Building the Kantorovich potential of three electrons on 10 sites of a kagome lattice

A finite lattice model has three electrons, at most one per site. Along two unit vectors at 60°, the sites are A (3,0), B (0,1), C (1,1), D (2,1), E (3,1), F (1,2), G (3,2), H (0,3), J (2,3), K (1,4):

       A
  B C D E
     F   G
    H   J
       K

The Coulomb pair energy 120/r is rounded to w = 120, 69, 60, 45, 40, 35, 33 at squared distances r² = 1, 3, 4, 7, 9, 12, 13. The mean occupations are ρ = A 0.2, B 0.2, C 0.5, D 0.25, E 0.15, F 0.35, G 0.4, H 0.4, J 0.3, K 0.25. A plan is a mixture of configurations (lists of occupied sites) with these means, and V is the least mean repulsion of any plan. No quantum state with these occupations has less.

The pair energies are
   B   C   D   E   F   G   H   J   K
A 45  69 120 120  60  60  40  45  35
B    120  60  40  69  33  60  35  33
C        120  60 120  45  69  45  40
D            120 120  69  60  60  45
E                 69 120  45  69  45
F                     60 120  69  60
G                         45 120  60
H                             60  69
J                                120

Given any potential u on the sites, call a configuration's repulsion minus its sum of u its net energy. If c is the lowest of the 120 net energies, averaging gives V ≥ c + Σ u_i ρ_i. Start from the Hartree potential Σ_{j≠i} w_ij ρ_j, rounded: u = A 175, B 170, C 188, D 237, E 214, F 234, G 166, H 172, J 190, K 160. The lowest is BDJ, with c = 155 − 170 − 237 − 190 = −442, so V ≥ −442 + 568.45 = 126.45.

If every lowest configuration has at most k electrons in a set S, but ρ(S) > k, raising u on S by δ gains δ(ρ(S) − k), until a fuller configuration ties. Each step scans many sets for an S with a large gain. It lists the configurations that are lowest, then one that ties with them soonest and its present net energy.
1. S = ACGH has ρ = 1.5 but gets none from BDJ. AFJ has 1 there, at 174 − 175 − 234 − 190 = −425, so δ = 17. Now u = (192, 170, 205, 237, 214, 234, 183, 189, 190, 160), c = −442, V ≥ 151.95.
2. S = BCFGHJK has ρ = 2.4 but gets 2 from AFJ, BDJ. BFG has 3 there, at 162 − 170 − 234 − 183 = −425, so δ = 17. Now u = (192, 187, 222, 237, 214, 251, 200, 206, 207, 177), c = −476, V ≥ 158.75.
3. S = CDFHK has ρ = 1.75 but gets 1 from AFJ, BDJ, BFG. DHJ has 2 there, at 180 − 237 − 206 − 207 = −470, so δ = 6. Now u = (192, 187, 228, 243, 214, 257, 200, 212, 207, 183), c = −482, V ≥ 163.25.
4. S = CDF has ρ = 1.1 but gets 1 from AFJ, BDJ, BFG, DHJ. CFG has 2 there, at 225 − 228 − 257 − 200 = −460, so δ = 22. Now u = (192, 187, 250, 265, 214, 279, 200, 212, 207, 183), c = −504, V ≥ 165.45.
5. S = ABCEHK has ρ = 1.7 but gets 1 from AFJ, BDJ, BFG, CFG, DHJ. CEH has 3 there, at 174 − 250 − 214 − 212 = −502, so δ = 2/2 = 1. Now u = (193, 188, 251, 265, 215, 279, 200, 213, 207, 184), c = −505, V ≥ 166.15.
6. S = ABCDFHK has ρ = 2.15 but gets 2 from AFJ, BDJ, BFG, CEH, CEK, CFG, CGH, DHJ. DFK has 3 there, at 225 − 265 − 279 − 184 = −503, so δ = 2. Now u = (195, 190, 253, 267, 215, 281, 200, 215, 207, 186), c = −509, V ≥ 166.45.
7. S = ABHK has ρ = 1.05 but gets at most 1 from AFJ, BDJ, BFG, CEH, CEK, CFG, CGH, DFK, DHJ. AFK has 2 there, at 155 − 195 − 281 − 186 = −507, so δ = 2. Now u = (197, 192, 253, 267, 215, 281, 200, 217, 207, 188), c = −511, V ≥ 166.55.

The lowest configurations can now be mixed into ρ, and such a plan attains the bound:
probability | configuration | repulsion | sum of u
0.35 | CGH | 45 + 69 + 45 = 159 | 670
0.15 | AFJ | 60 + 45 + 69 = 174 | 685
0.15 | BDJ | 60 + 35 + 60 = 155 | 666
0.1 | CEK | 60 + 40 + 45 = 145 | 656
0.1 | DFK | 120 + 45 + 60 = 225 | 736
0.05 | AFK | 60 + 35 + 60 = 155 | 666
0.05 | BFG | 69 + 33 + 60 = 162 | 673
0.05 | CEH | 60 + 69 + 45 = 174 | 685
Hence V = 0.35·159 + 0.15·174 + 0.15·155 + 0.1·145 + 0.1·225 + 0.05·155 + 0.05·162 + 0.05·174 = 166.55, which is 117.59 below the mean field, Σ_{i<j} w_ij ρ_i ρ_j ≈ 284.14. Relative to that 117.59, the gap was 34% initially, 6.6% after step 2, 0.94% after step 4 and 0.085% after step 6.

An error in the potential leaves the bound valid, at this price:
change | a lowest configuration | change in c | change in Σ u_i ρ_i | loss
u_C + 5 | CEH | −5 | 2.5 | 2.5
u_C − 5 | AFJ | 0 | −2.5 | 2.5
u_H + 5 | CEH | −5 | 2 | 3
u_H − 5 | AFJ | 0 | −2 | 2
u_J + 5 | AFJ | −5 | 1.5 | 3.5
u_J − 5 | AFK | 0 | −1.5 | 1.5
u_K + 5 | AFK | −5 | 1.25 | 3.75
u_K − 5 | AFJ | 0 | −1.25 | 1.25